Ising tree of six spins with a uniform cavity mode

With Pauli matrices X, Y, Z, and no cut-off on the quanta, whose energy is the unit,
H = h + a†a + gV(a + a†), g = 0.2,
h = Z₁ + Z₂ + Z₃ + Z₄ + Z₅ + Z₆ + Z₁Z₂ + Z₂Z₃ + Z₃Z₄ + Z₃Z₅ + Z₃Z₆,
V = X₁ + X₂ + X₃ + X₄ + X₅ + X₆.
Enclose the lowest energy E.

Bounds, which may include a small safety margin, are rounded outwards (lower ones down, upper ones up). Gaps come from the printed numbers.

h has the lowest level −7.000. With |A|² = A†A, dropping |a + gV|² leaves h − 0.04V² ≥ −7.260, where
V² = 6 + 2(X₁X₂ + X₁X₃ + X₁X₄ + X₁X₅ + X₁X₆ + X₂X₃ + X₂X₄ + X₂X₅ + X₂X₆ + X₃X₄ + X₃X₅ + X₃X₆ + X₄X₅ + X₄X₆ + X₅X₆).
The bound ignores the commutators
C = [h, V] = 2i(Y₁ + Y₂ + Y₃ + Y₄ + Y₅ + Y₆) + 2i(Y₁Z₂ + Z₁Y₂ + Y₂Z₃ + Z₂Y₃ + Y₃Z₄ + Z₃Y₄ + Y₃Z₅ + Z₃Y₅ + Y₃Z₆ + Z₃Y₆),
D = [V, C] = −4(Z₁ + Z₂ + Z₃ + Z₄ + Z₅ + Z₆) + 8(Y₁Y₂ − Z₁Z₂ + Y₂Y₃ − Z₂Z₃ + Y₃Y₄ − Z₃Z₄ + Y₃Y₅ − Z₃Z₅ + Y₃Y₆ − Z₃Z₆),
C†C = 64 + 8(Z₁ + Z₄ + Z₅ + Z₆) + 16Z₂ + 32Z₃ + 8(X₁X₂ + Y₁Y₂ + Z₁Z₃ + Y₁Y₄ + Y₁Y₅ + Y₁Y₆ + X₂X₃ + Y₂Y₃ + Z₂Z₄ + Z₂Z₅ + Z₂Z₆ + X₃X₄ + Y₃Y₄ + X₃X₅ + Y₃Y₅ + X₃X₆ + Y₃Y₆ + Z₄Z₅ + Z₄Z₆ + Z₅Z₆) + 16(Y₁Y₃ + Y₂Y₄ + Y₂Y₅ + Y₂Y₆ + Y₄Y₅ + Y₄Y₆ + Y₅Y₆) + 8(Y₁Y₂Z₃ + Z₁Y₂Y₃ + Y₁Z₂Y₄ + Z₁Y₂Y₄ + Y₁Z₂Y₅ + Z₁Y₂Y₅ + Y₁Z₂Y₆ + Z₁Y₂Y₆ + Y₁Y₃Z₄ + Y₁Z₃Y₄ + Y₁Y₃Z₅ + Y₁Z₃Y₅ + Y₁Y₃Z₆ + Y₁Z₃Y₆ + Y₂Y₃Z₄ + Z₂Y₃Y₄ + Y₂Y₃Z₅ + Z₂Y₃Y₅ + Y₂Y₃Z₆ + Z₂Y₃Y₆ + Y₃Y₄Z₅ + Y₃Z₄Y₅ + Y₃Y₄Z₆ + Y₃Z₄Y₆ + Y₃Y₅Z₆ + Y₃Z₅Y₆) + 16(Y₁Z₂Y₃ + Y₂Z₃Y₄ + Y₂Z₃Y₅ + Y₂Z₃Y₆ + Z₃Y₄Y₅ + Z₃Y₄Y₆ + Z₃Y₅Y₆) + 8(Y₁Z₂Y₃Z₄ + Y₁Z₂Z₃Y₄ + Z₁Y₂Y₃Z₄ + Z₁Y₂Z₃Y₄ + Y₁Z₂Y₃Z₅ + Y₁Z₂Z₃Y₅ + Z₁Y₂Y₃Z₅ + Z₁Y₂Z₃Y₅ + Y₁Z₂Y₃Z₆ + Y₁Z₂Z₃Y₆ + Z₁Y₂Y₃Z₆ + Z₁Y₂Z₃Y₆).

Eigenstates have ⟨[H, Va]⟩ = ⟨(C − V)a − gV²⟩ = 0. Adding cg times this and its adjoint turns the square into |a + g(1 − c)V − gcC|², and leaves h − g²[(1 + c²)V² − c(1 − c)D + c²C†C]. Its lowest level, a lower bound on E for any c, is at least −7.192 at c = 0.05, −7.151 at 0.1, −7.137 at 0.15, −7.149 at 0.2 and −7.209 at 0.25 (near the best of eleven values tried, 10 ms in all). For c = 0.15 the operator is
h − 0.0409V² + 0.0051D − 0.0009C†C.

The adiabatic bound works with the coordinate q = (a + a†)/2 instead. The zero-point energy of an oscillator of frequency κ gives a†a ≥ (1 − κ²)q² − (1 − κ)/2, and what is left can be minimized at each q. The lowest level of h + 0.4qV is concave in q, so it lies above its chords, and its slope is at most 2.4 in size. At q = 0, ±0.2, …, ±1.4 it is at least −7.001, −7.088, −7.192, −7.312, −7.447, −7.598, −7.763, −7.944. With κ = 0.65 the worst piece is −6.952 − 0.6q + 0.5775q² − 0.175, at q ≈ 0.519, so E ≥ −7.283. A finer and wider grid gives −7.279 at κ = 0.7, and a coherent state at q = 0.25 gives E ≤ −7.049.

Ritz gives −7.082 with 1 quantum, −7.0935 with 2 and −7.095126 with 4. From below, E ≥ x if every 64×64 pivot Fₙ = h + n − x − (n + 1)g²VFₙ₊₁⁻¹V is positive, where a completed square shows Fₙ ≥ n/2 for large n. With that and Ritz at 18 quanta, E is in [−7.0951418, −7.0951417] (0.1 s). Relative to the shift from h's level (≈ 0.0951) the gaps are 173% (square), 44% (commutator) and 193% (adiabatic).

uncertified means | h | V² | D | C†C
lowest level at c = 0 | −6.98 | 7.06 | 49.38 | 116.11
at c = 0.15 | −6.98 | 6.91 | 40.12 | 85.18
Ritz state, with ⟨a†a⟩ ≈ 0.074 | −6.95 | 6.73 | 40.34 | 89.94

As g varies, with the lower bounds on the left:
g | square | commutator (c) | adiabatic (κ) | E | coherent state
0.05 | −7.016 | −7.008 (0.15) | −7.055 (0.94) | [−7.006, −7.005] | −7.002
0.1 | −7.062 | −7.031 (0.15) | −7.117 (0.88) | [−7.022, −7.021] | −7.010
0.15 | −7.141 | −7.073 (0.15) | −7.191 (0.8) | [−7.051, −7.050] | −7.025
0.2 | −7.260 | −7.137 (0.15) | −7.279 (0.7) | [−7.096, −7.095] | −7.049
0.3 | −7.663 | −7.379 (0.15) | −7.527 (0.4) | [−7.270, −7.269] | −7.161
0.4 | −8.526 | −8.125 (0.15) | −8.171 (0.1) | [−7.862, −7.861] | −7.690